An electron and a repulsive charge in a hard sphere with a cubic field and a magnetic field

In atomic units and without spin, H = ½(p + A)² + 1/r − 40(x⁴ + y⁴ + z⁴ − 3x²y² − 3y²z² − 3z²x²), with A = 2(−y, x, 0), in the continuum ball r < 1, with ψ = 0 at its wall. Enclose E, the lowest level with L_z ≡ 0 mod 4 and even parity in z. Levels are counted within that sector.

Bounds are rounded outwards (lower ones and floors down, upper ones up). Gaps come from the printed numbers.

Split off U = −40(x⁴ + y⁴ + z⁴ − 3x²y² − 3y²z² − 3z²x²) + 2(x² + y²), which is at least −40 in the ball. The rest, including 2L_z, separates, and local energies bound its first levels:
level | orbital (m) | at least | with U = −40
1 | 1s | 7.27 | −32.73
2 | 3d (0) | 18.23 | −21.77
3 | 2s | 22.79 | −17.21
4 | 5g (−4) | 26.91 | −13.09
5 | 5g (0) | 34.91 | −5.09
6 | 5g (4) | 42.91 | 2.91
7 | 4d (0) | 43.38 | 3.38
8 | 3s | 47.89 | 7.89
9 | 7i (−4) | 48.60 | 8.60
10 | 7i (0) | 56.60 | 16.60
11 | 6g (−4) | 62.24 | 22.24
12 | 7i (4) | 64.60 | 24.60

Try f = (1 − r)Y(0, 0), where Y(ℓ, m) are normalized spherical harmonics with Condon–Shortley signs.
  (x⁴ + y⁴ + z⁴ − 3x²y² − 3y²z² − 3z²x²)Y(0, 0) = r⁴[(√70/42)Y(4, 4) + (1/3)Y(4, 0) + (√70/42)Y(4, −4)], and ⟨r⁴⟩ = 5/42.
  (x² + y²)Y(0, 0) = r²[(2/3)Y(0, 0) − (2√5/15)Y(2, 0)], and ⟨r²⟩ = 2/7.
With ⟨½p²⟩ = 5 and ⟨1/r⟩ = 5/2, E ≤ 5 + 2.5 + 8/21 ≤ 7.89, and the variance is 24.13. Temple's bound E ≥ ⟨H⟩ − variance/(ρ − ⟨H⟩) needs a floor ρ under level 2 but above ⟨H⟩, and −21.77 is too low.

To raise it, replace U by sU − 40(1 − s), so that every level rises with s. A floor ρ for one level then stays valid at larger s. There, each negative root of (H − ρ)v = μ(H − ρ)²v in a basis gives a floor ρ + 1/μ for one of the levels below (Lehmann). With 144 polynomials, and each s chosen beforehand from their Ritz values:
s | floor used | new floors, from level 1 | seconds, given the matrices
0.05 | 24.60 for level 12 | −30.71, −19.88, −15.19, −11.12, −3.16, 4.87, 5.29, 9.91, 10.77, 18.52, 24.21 | 0.008
0.15 | 24.21 for level 11 | −26.68, −16.13, −11.19, −7.17, 0.68, 8.70, 9.18, 13.95, 15.09, 22.36 | 0.007
0.3 | 22.36 for level 10 | −20.65, −10.54, −5.26, −1.24, 6.44, 14.30, 15.11, 20.02, 21.54 | 0.007
0.4 | 20.02 for level 8 | −16.64, −6.84, −1.36, 2.72, 10.26, 17.98, 19.09 | 0.006
0.55 | 17.98 for level 6 | −10.64, −1.35, 4.39, 8.68, 16.00 | 0.006
0.7 | 16.00 for level 5 | −4.67, 4.09, 10.05, 14.65 | 0.006
0.8 | 14.65 for level 4 | −0.70, 7.68, 13.76 | 0.006
0.95 | 13.76 for level 3 | 5.23, 13.01 | 0.006
With ρ = 13.01 as the floor for level 2, the single function f gives about 7.881 − 24.13/5.129, so E ≥ 3.1. Three orthogonal functions, each normalized, do better:
function | row of H | row of H² | coefficient
(1 − r)Y(0, 0) | 7.881, −1.071, −2.493 | 86.24, −42.21, −115.64 | 15
(1 − r)(r − 1/2)Y(0, 0) | −1.071, 24.944, −3.769 | −42.21, 917.46, −270.05 | 1
r⁴(1 − r)Y(4, 0) | −2.493, −3.769, 38.198 | −115.64, −270.05, 2380.89 | 1
That mixture has ⟨H⟩ ≈ 1721.909/227 ≈ 7.586, ⟨H²⟩ ≈ 17426.75/227 ≈ 76.77 and variance 19.2, so 4.0 ≤ E ≤ 7.6.

Lehmann's lower bound is Temple's for the best mixture. Here it and Ritz's upper bound use polynomials in r, x, y and z that vanish at the wall, and Δ ≈ 7.58 is the distance to level 2.
degree | functions | Lehmann from 13.01 | Ritz | gap/Δ | seconds, given the matrices
1 | 1 | 3.1 | 7.9 | 0.63 | 0.003
2 | 2 | 3.3 | 7.9 | 0.61 | 0.003
3 | 4 | 5.7 | 7.7 | 0.26 | 0.003
4 | 6 | 5.8 | 7.7 | 0.25 | 0.003
5 | 11 | 6.39 | 7.28 | 0.12 | 0.003
7 | 24 | 7.10 | 7.21 | 0.015 | 0.003
9 | 45 | 7.151 | 7.201 | 0.0066 | 0.004
11 | 76 | 7.1972 | 7.1991 | 2.5e-4 | 0.005
14 | 144 | 7.199001 | 7.199037 | 4.7e-6 | 0.01
The first floor, −21.77, is below E itself.

The best function has ⟨x⁴ + y⁴ + z⁴ − 3x²y² − 3y²z² − 3z²x²⟩ ≈ 0.0276 (f has 0) and ⟨x² + y²⟩ ≈ 0.208 (f has 0.190), and its largest weights are 0.9774 on Y(0, 0), 0.0119 on Y(4, 0), 0.0074 on Y(4, −4), 0.0021 on Y(4, 4) and 8.4e-4 on Y(2, 0) (uncertified).

Scaling the applied fields:
factor | steps in s | level 2's floor before | after | lower | upper
0.1 | 1 | 14.23 | 17.96 | 7.2744 | 7.2745
0.3 | 2 | 6.23 | 17.39 | 7.2744 | 7.2745
0.7 | 7 | −9.77 | 16.03 | 7.2574 | 7.2575
1 | 8 | −21.77 | 13.01 | 7.1990 | 7.1991
At factor 1.3 no bound was found.